Stability against breakup of charges (+2, −1, −2, +2) of masses (5, 3, 2, 1) in a plane

Four point charges move in a continuous plane, with H = Σ pᵢ²/2mᵢ + Σᵢ<ⱼ qᵢqⱼ/rᵢⱼ and ħ = 1. Particles 1 to 4 have charges +2, −1, −2, +2 and masses 5, 3, 2, 1. E is the bottom of the spectrum, at zero total momentum. Labels such as 12 name groups of particles. Is there a bound state, and by how much?

All bounds are rounded outwards (lower ones down, upper ones up), with T and the required −V rounded up. Percentages come from the printed numbers and, except the first trial function's, are rounded down.

By the HVZ theorem the continuum starts at the lowest breakup into two fragments. A trial energy proves binding only against lower bounds on those. A fragment with no attraction counts as 0, and a pair with attraction −g/r and ν = 1/mᵢ + 1/mⱼ has −2g²/ν. Triples are bounded below by a verified local energy (Barta) or by their pairs. Upper bounds come from Gaussians or from their own breakups. Rounded outwards:
12: g = 2, ν = 8/15, energy −15
13: g = 4, ν = 0.7, energy [−45.715, −45.714]
24: g = 2, ν = 4/3, energy −6
34: g = 4, ν = 1.5, energy [−21.334, −21.333]
123: [−45.944, −45.750], at least 0.076% below its pair 13
124: [−15.024, −15.000], not shown to be below its pair 12
134: [−45.856, −45.721], at least 0.013% below its pair 13
234: [−21.490, −21.359], at least 0.11% below its pair 34

The breakups are:
fragments | their charges | energy
13 + 24 | 0, +1 | [−51.715, −51.714]
123 + 4 | −1, +2 | [−45.944, −45.750]
134 + 2 | +2, −1 | [−45.856, −45.721]
12 + 34 | +1, 0 | [−36.334, −36.333]
234 + 1 | −1, +2 | [−21.490, −21.359]
124 + 3 | +3, −2 | [−15.024, −15.000]
14 + 23 | +4, −3 | 0
The lowest is 13 + 24.

A first trial function is exp(−Σ aᵢⱼrᵢⱼ²), with a₁₂ = 0.15, a₁₃ = 51, a₂₄ = 3.5, a₃₄ = 0.075 and the rest zero. Its kinetic energy is Σaν ≈ (0.15 × 8/15 + 51 × 0.7 + 3.5 × 4/3 + 0.075 × 1.5) ≈ 40.6. Each ⟨1/r⟩ is √(2π/Ω), where Ω is the pair's resistance in a network of conductances aᵢⱼ: Ω₁₂ = 4.478, Ω₁₃ = 0.01959, Ω₁₄ = 4.572, Ω₂₃ = 4.485, Ω₂₄ = 0.2817, Ω₃₄ = 4.578. The potential energy is −2 × 1.185 − 4 × 17.91 + 4 × 1.172 + 2 × 1.184 − 2 × 4.723 − 4 × 1.172 ≈ −81.1. The total, about −40.5, is 22% short of −51.715.

Sums of such Gaussians, with every aᵢⱼ locally optimized as a random search adds terms, under a growing cap on their widths, give in ball arithmetic the upper bounds U. Margins are relative, and rounded down.
Gaussians | U | margin below −51.715 | seconds
1 | −40.5 | −21.7% | 0.05
3 | −49.7 | −3.90% | 0.2
8 | −51.4 | −0.610% | 0.6
20 | −52.100 | 0.744% | 1.5
60 | −52.548 | 1.61% | 3.1
200 | −52.598 | 1.70% | 12

U first passes −51.715 with 20 Gaussians. The system is bound, by at least 0.883. A separate splitting of H into triples gives E ≥ −57.28, so the binding energy is at most 5.57.

In the last trial state (⟨1/r⟩ is rounded so as to raise the energy, and ⟨r⟩ is uncertified):
pairs | qᵢqⱼ | ⟨1/r⟩ | ⟨r⟩ | ⟨r⟩ of the pair alone
12 | −2 | 6.3131 | 0.358 | 0.133
13 | −4 | 21.664 | 0.0954 | 0.0875
14 | +4 | 3.9267 | 0.434 | –
23 | +2 | 4.8906 | 0.372 | –
24 | −2 | 6.0647 | 0.319 | 0.333
34 | −4 | 4.8175 | 0.426 | 0.188
Its potential energy is thus V ≤ −105.19, and its kinetic energy is found to be T ≤ 64.109/m₁ + 8.9614/m₂ + 61.331/m₃ + 6.1244/m₄. For other masses the same state, best dilated, gives E ≤ −V²/(4T). That proves binding if it's below each breakup whose fragments don't have opposite charges, since a 1/r tail binds any that do. For example:
change | T | E ≤ | those breakups ≥ | verdict
m₁ × 0.8 | 55.805 | −49.56 | −48.67 (13 + 24) | bound
m₁ × 1.25 | 50.035 | −55.28 | −54.49 (13 + 24) | bound
m₂ × 0.8 | 53.346 | −51.85 | −51.37 (13 + 24) | bound
m₂ × 1.25 | 52.002 | −53.19 | −52.04 (13 + 24) | bound
m₃ × 0.8 | 60.266 | −45.90 | −44.79 (13 + 24) | bound
m₃ × 1.25 | 46.466 | −59.53 | −59.34 (13 + 24) | bound
m₄ × 0.8 | 54.130 | −51.10 | −50.77 (13 + 24) | bound
m₄ × 1.25 | 51.374 | −53.84 | −52.78 (13 + 24) | bound
At the original masses it's enough that −V ≥ 104.32 > √(4 × 52.599 × 51.715). The repulsions add up to at most 25.49 and can only raise thresholds, so they could all be 3.4% stronger.